Weighted Anderson clusters for a spin-(½, 1, ½, ½) Heisenberg strip with four sites, one triangle and one pentagon per cell

Each cell n ∈ ℤ has spins aₙ, bₙ, cₙ and dₙ of lengths ½, 1, ½ and ½ (ħ = 1), and

H = Σₙ [aₙ·bₙ + bₙ·dₙ + aₙ·dₙ + cₙ·aₙ₊₁ + dₙ·cₙ₊₁ + cₙ·cₙ₊₁].

Bound the ground-state energy per cell, e, by sharing each coupling among its copies in a finite cluster, equally and then optimally.

Gaps come from the printed, rounded bounds.

If the translates of K add up to H, then e is at least K's lowest level. All bounds are verified and rounded outwards. On the consecutive sites c₁, d₁, a₂, b₂, c₂, d₂ (written c₁…d₂), equal shares give

K = a₂·b₂ + b₂·d₂ + a₂·d₂ + c₁·a₂ + d₁·c₂ + c₁·c₂.

The sectors of K begin at −2.928 for total spin ½ (9 multiplets), −1.941 for 3/2 (10), −0.548 for 5/2 (5) and 2 for 7/2 (1). The lowest is a root of 4λ³ + 20λ² + 27λ + 8. So e ≥ −2.928.

On a₁…c₂, equal shares give

K = (1/2) (a₁·b₁ + a₂·b₂) + b₁·d₁ + a₁·d₁ + c₁·a₂ + d₁·c₂ + c₁·c₂.

The sectors of K begin at −2.78401 for total spin ½ (19 multiplets), −2.494 for 3/2 (24), −2.134 for 5/2 (16), −0.549 for 7/2 (6) and 2 for 9/2 (1). So e ≥ −2.785.

The lowest multiplet has ⟨a₁·b₁⟩ = −1.00 and ⟨a₂·b₂⟩ = −0.84. To first order, moving part of a positive coupling to a copy with a higher mean raises the level. Optimizing and rounding gives

K = 0.35 a₁·b₁ + 0.65 a₂·b₂ + b₁·d₁ + a₁·d₁ + c₁·a₂ + d₁·c₂ + c₁·c₂.

The sectors of K begin at −2.7634 for total spin ½, −2.698 for 3/2, −2.245 for 5/2, −0.549 for 7/2 and 2 for 9/2. So e ≥ −2.764. This cluster's −2.763 in the table below uses the shares before rounding.

Matrix-product states of bond dimension χ give e ≤ −2.148 (χ = 2), −2.42199 (χ = 4), −2.448 (χ = 8), −2.456 (χ = 16) and −2.458 (χ = 32 to 48). For 10 of the 20 clusters tried, picked by their results, the table has the lower bound with equal shares, that level's total spin, and the bound with optimized shares. A gap is the distance to −2.458 as a fraction of |e| ≈ 2.458.

cluster | spins | states | equal shares | total spin | gap | optimized | gap | time
c₁…d₂ | 6 | 96 | −2.928 | ½ | 19% | −2.928 | 19% | 0.02 s
a₁…c₂ | 7 | 288 | −2.785 | ½ | 13% | −2.763 | 12% | 0.03 s
b₁…a₃ | 8 | 576 | −2.786 | 0 | 13% | −2.74601 | 12% | 0.05 s
c₁…c₃ | 9 | 1152 | −2.657 | ½ | 8.1% | −2.581 | 5.0% | 0.1 s
c₁…d₃ | 10 | 2304 | −2.633 | 1 | 7.1% | −2.563 | 4.3% | 0.2 s
d₁…a₄ | 10 | 2304 | −2.838 | 0 | 15% | −2.702 | 9.9% | 0.3 s
a₁…b₃ | 10 | 3456 | −2.770 | ½ | 13% | −2.703 | 10% | 0.2 s
b₁…c₃ | 10 | 3456 | −2.629 | ½ | 7.0% | −2.570 | 4.6% | 0.2 s
a₁…c₃ | 11 | 6912 | −2.629 | 0 | 7.0% | −2.561 | 4.2% | 0.4 s
b₁…a₄ | 12 | 13824 | −2.661 | ½ | 8.3% | −2.553 | 3.9% | 0.9 s

So −2.553 ≤ e ≤ −2.458. The lower bound comes from the row b₁…a₄, by a separate certificate that is not printed. Optimized, c₁…c₃ already beats the −2.629 of eleven spins with equal shares. The cluster a₁…b₃, which cuts c₀·a₁, d₀·c₁, c₀·c₁ on the left and b₃·d₃, a₃·d₃, d₂·c₃, c₂·c₃ on the right, leaves an optimized gap of 0.245, which is 2.3 times the 0.105 of c₁…d₃, which cuts b₁·d₁, a₁·d₁, d₀·c₁, c₀·c₁ on the left and c₃·a₄, d₃·c₄, c₃·c₄ on the right.

On b₁…a₄, the rounded shares below, listed from left to right, prove e ≥ −2.554. This cluster's −2.553 in the table above uses the shares before rounding. At the optimum, some state of the lowest level gives all copies of a term one mean. The means are uncertified.

term | copies' means at equal shares | new shares | common mean at the optimum | trial state
aₙ·bₙ | −0.95, −0.96 | 0.47, 0.53 | −0.908 | −0.898
bₙ·dₙ | −0.91, −0.79, −1.00 | 0.21, 0.66, 0.13 | −0.893 | −0.898
aₙ·dₙ | 0.20, 0.24 | 0.61, 0.39 | 0.219 | 0.218
cₙ·aₙ₊₁ | −0.22, −0.14, −0.51 | 0.28, 0.66, 0.06 | −0.276 | −0.274
dₙ·cₙ₊₁ | −0.27, −0.39 | 0.49, 0.51 | −0.300 | −0.274
cₙ·cₙ₊₁ | −0.54, −0.26 | 0.46, 0.54 | −0.394 | −0.333

With coupling J on cₙ·cₙ₊₁, the cluster a₁…c₂ has these rounded best shares. The upper bounds use χ ≤ 16.

J | equal-share bound | shares of aₙ·bₙ | e ≥ | e ≤
0.25 | −2.451 | 0.35, 0.65 | −2.404 | −2.245
0.5 | −2.540 | 0.35, 0.65 | −2.503 | −2.304
1.5 | −3.086 | 0.35, 0.65 | −3.074 | −2.633
2 | −3.416 | 0.35, 0.65 | −3.408 | −2.823